Weighted Anderson clusters for the spin-(½, 1, 1) Heisenberg comb with two-spin teeth

Each cell n ∈ ℤ has spins aₙ, bₙ and cₙ of lengths ½, 1 and 1 (ħ = 1), and

H = Σₙ [aₙ·aₙ₊₁ + aₙ·bₙ + 2 bₙ·cₙ].

Bound the ground-state energy per cell, e, by sharing each coupling among its copies in a finite cluster, equally and then optimally.

Gaps and percentage ranges come from the printed, rounded bounds, and the ranges are rounded outwards (lower ends down, upper ends up).

If the translates of K add up to H, then e is at least K's lowest level. All bounds are verified and rounded outwards. On the consecutive sites a₁, b₁, c₁, a₂ (written a₁…a₂), equal shares give

K = a₁·a₂ + a₁·b₁ + 2 b₁·c₁.

For total spin 0, with a₁ + b₁ of length ½ or 3/2, the matrix is [[−15/4, √2], [√2, −13/4]]. The sectors of K begin at −(14 + √33)/4 ≈ −4.9361 for total spin 0 (2 multiplets), −4.106 for 1 (4), −1.618 for 2 (3) and 2.75 for 3 (1). So e ≥ −4.937.

On a₁…b₂, equal shares give

K = a₁·a₂ + (1/2) (a₁·b₁ + a₂·b₂) + 2 b₁·c₁.

The sectors of K begin at −4.339 for total spin 0 (4 multiplets), −4.9401 for 1 (9), −3.596 for 2 (8), −1.401 for 3 (4) and 2.75 for 4 (1). So e ≥ −4.941.

The lowest multiplet has ⟨a₁·b₁⟩ = −0.21 and ⟨a₂·b₂⟩ = −0.57. To first order, moving part of a positive coupling to a copy with a higher mean raises the level. Optimizing and rounding gives

K = a₁·a₂ + 0.75 a₁·b₁ + 0.25 a₂·b₂ + 2 b₁·c₁.

The sectors of K begin at −4.203 for total spin 0, −4.891 for 1, −3.833 for 2, −1.499 for 3 and 2.75 for 4. So e ≥ −4.891.

Matrix-product states of bond dimension χ give e ≤ −4.048 (χ = 2), −4.502 (χ = 4), −4.619 (χ = 8), −4.628 (χ = 16) and −4.629 (χ = 32 to 48). For 9 of the 16 clusters tried, picked by their results, the table has the lower bound with equal shares, that level's total spin, and the bound with optimized shares. A gap is the distance to −4.629 as a fraction of |e| ≈ 4.629.

cluster | spins | states | equal shares | total spin | gap | optimized | gap | time
a₁…a₂ | 4 | 36 | −4.937 | 0 | 6.7% | −4.937 | 6.7% | 0.01 s
a₁…b₂ | 5 | 108 | −4.941 | 1 | 6.7% | −4.891 | 5.7% | 0.02 s
a₁…c₂ | 6 | 324 | −4.891 | 0 | 5.7% | −4.891 | 5.7% | 0.01 s
a₁…a₃ | 7 | 648 | −4.701 | ½ | 1.6% | −4.695 | 1.4% | 0.04 s
b₁…b₃ | 7 | 972 | −4.976 | 1 | 7.5% | −4.891 | 5.7% | 0.07 s
c₁…c₃ | 7 | 972 | −4.891 | 1 | 5.7% | −4.891 | 5.7% | 0.02 s
c₁…a₄ | 8 | 1944 | −4.701 | degenerate | 1.6% | −4.695 | 1.4% | 0.09 s
a₁…c₃ | 9 | 5832 | −4.688 | ½ | 1.3% | −4.684 | 1.2% | 0.1 s
a₁…a₄ | 10 | 11664 | −4.724 | 0 | 2.1% | −4.683 | 1.2% | 0.4 s

So −4.683 ≤ e ≤ −4.629. The lower bound comes from the row a₁…a₄, whose shares are listed below. The cluster b₁…b₃, which cuts a₁·a₂, a₁·b₁ on the left and a₃·a₄, b₃·c₃ on the right, leaves an optimized gap of 0.262, which is 4.0 times the 0.066 of a₁…a₃, which cuts a₀·a₁ on the left and a₃·a₄, a₃·b₃ on the right. On a₁…a₃ optimizing gains 0.006. With the rest kept equal, reweighting aₙ·aₙ₊₁ and aₙ·bₙ alone recovers 99% of the unrounded gain; bₙ·cₙ alone, 65% (separate gains need not add up).

On a₁…a₄, the rounded shares below, listed from left to right, prove e ≥ −4.683. At the optimum, some state of the lowest level gives all copies of a term one mean. The means are uncertified.

term | copies' means at equal shares | new shares | common mean at the optimum | trial state
aₙ·aₙ₊₁ | −0.57, −0.23, −0.63 | 0.45, 0.5, 0.05 | −0.442 | −0.383
aₙ·bₙ | −0.41, −0.38, −0.36 | 0.28, 0.39, 0.33 | −0.377 | −0.385
bₙ·cₙ | −1.92, −1.93, −1.94 | 0.64, 0.64, 0.72 | −1.932 | −1.931

The classical energy is −2.75, so fluctuations deepen it by 68.3 to 70.3%. Linear spin-wave theory gives −4.3893, above [−4.683, −4.629].

With coupling J on bₙ·cₙ, the cluster a₁…b₂ has these rounded best shares. The upper bounds use χ ≤ 16.

J | equal-share bound | shares of aₙ·bₙ | e ≥ | e ≤
0.5 | −2.027 | 0.65, 0.35 | −2.017 | −1.860
1 | −2.976 | 0.75, 0.25 | −2.953 | −2.738
3 | −6.926 | 0.75, 0.25 | −6.862 | −6.577
4 | −8.918 | 0.75, 0.25 | −8.846 | −8.548